The transverse-field Ising model on a polyhedron of 8 triangles and 3 hexagons, at Γ = 1

With Pauli matrices on 12 sites, H = C − Γ Σ Xᵢ and C = Σ J ZᵢZⱼ over 21 bonds:
J = 1 on the path 1–2–…–12, 1–8, 1–10, 2–4, 3–5, 3–12, 4–6, 5–12, 7–9, 8–10, 9–11
Bound the lowest energy E₀.

Bounds are rounded outwards (lower ones down, upper ones up), and the values g(b) are rounded down before they are summed. Errors come from the printed bounds.

C is least, −9, in 86 configurations, such as {1,3,4,5,7,11} down, which frustrates 3–4, 3–5, 4–5, 8–9, 8–10, 9–10. So −9 − 12×1 = −21 ≤ E₀ ≤ −12, the energy with every X = 1. Give each site half of its bonds' energy, of size at most ½Σ|J|. Xᵢ anticommutes with that, so E₀ ≥ −6×√(1² + 1.5²) − 6×√(1² + 2²) ≥ −24.234. That ignores frustration. Sharing out only 0.25C, and bounding the rest by C's minimum, E₀ ≥ −0.75×9 − 6×√(1² + 0.375²) − 6×√(1² + 0.5²) ≥ −19.867.

No off-diagonal element is positive, so E₀ ≥ min Hψ/ψ over configurations, for any ψ > 0 (Barta). Take ψ = r^(C/2) with r = 0.721. If flipping site i raises C by 2bᵢ, then Hψ/ψ = Σ g(bᵢ) with g(b) = −b/2 − 0.721ᵇ, which is at least −2.271 at b = 4, −1.875 at 3, −1.52 at 2, −1.221 at 1, −1 at 0, −0.887 at −1, −0.924 at −2, −1.169 at −3, −1.701 at −4. The worst configuration at each value of C:
C | configurations | down spins of the worst | Hψ/ψ
−9 | 86 | {1,3,4,5,7,11} | 6g(3) + 6g(0) ≥ −17.25
−7 | 252 | {1,3,6,9} | 2g(4) + 2g(3) + 2g(1) + 4g(0) + 2g(−1) ≥ −16.508
−5 | 444 | {1,3,6,11} | g(4) + 3g(3) + 2g(1) + 3g(0) + g(−1) + 2g(−2) ≥ −16.073
−3 | 674 | {1,3,4,7} | 3g(3) + 2g(2) + g(1) + 2g(0) + g(−1) + 2g(−2) + g(−3) ≥ −15.79
−1 | 738 | {2,3,5,6,11} | g(4) + 2g(3) + 2g(1) + 2g(0) + 2g(−1) + 2g(−2) + g(−4) ≥ −15.786
1 | 648 | {1,3,6} | g(4) + 2g(3) + g(1) + 2g(0) + 2g(−1) + 2g(−2) + g(−3) + g(−4) ≥ −15.734
3 | 520 | {1,7,11} | 3g(3) + 3g(0) + 3g(−1) + 3g(−4) ≥ −16.389
5 | 318 | {2,3,6} | g(3) + 2g(2) + g(1) + g(0) + 3g(−1) + g(−3) + 3g(−4) ≥ −16.069
7 | 186 | {2,5} | g(4) + g(3) + 2g(0) + 3g(−1) + 2g(−3) + 3g(−4) ≥ −16.248
9 | 124 | {2,6} | 2g(3) + g(0) + 2g(−1) + 2g(−2) + 2g(−3) + 3g(−4) ≥ −15.813
11 | 60 | {2,3} | g(2) + g(1) + g(0) + 2g(−1) + g(−2) + 3g(−3) + 3g(−4) ≥ −15.049
13 | 30 | {3} | g(4) + 2g(−1) + 2g(−2) + 4g(−3) + 3g(−4) ≥ −15.672
15 | 14 | {1} | g(3) + g(−1) + 2g(−2) + 4g(−3) + 4g(−4) ≥ −16.09
21 | 2 | {} | 6g(−3) + 6g(−4) ≥ −17.22
So Barta's bound is E₀ ≥ −17.25.

The eigenvector certifies −15.65712 ≤ E₀ ≤ −15.65711. It has mean X ≈ 0.78, and weight ≈ 0.34 on the 86 minima of C. Optimized Barta and Rayleigh bounds, with sizes counted after symmetry, and errors from that upper end relative to the 3.65711 that it gains below −12:
  log ψ ∝ C (1 parameter): −17.248 (44%) and −15.514 (3.9%)
  a weight per bond (3 parameters): −16.744 (30%) and −15.551 (2.9%)
  + ZᵢZⱼ at distance 2 (6 parameters): −16.078 (12%) and −15.642 (0.41%)
  + all ZᵢZⱼ (10 parameters): −15.927 (7.4%) and −15.6511 (0.16%)
  + any function of each bᵢ (13 parameters): −15.778 (3.3%) and −15.6551 (0.055%)
Minimizing ⟨H⟩ subject only to ⟨O†O⟩ ≥ 0 needs no enumeration. It gives −16.290 (17%; 32 moments) with O spanned by 1 and single Paulis, −16.285 (17%; 70 moments, 0.3 s) with bond ZZ too and −15.697 (1.1%; 451 moments, 0.8 s) with all bond strings.

The two simple lower bounds at other fields, each retuned, with wC shared out among the sites and the rest bounded by C's minimum:
Γ | w | anticommutation ≥ | r | Barta ≥ | E₀ ≤
0.25 | 0.05 | −11.74 | 0.52 | −10.72 | −10.03
3 | 0.8 | −41.59 | 0.8661 | −38.70 | −37.50
10 | 1 | −121.86 | 0.9532 | −120.97 | −120.49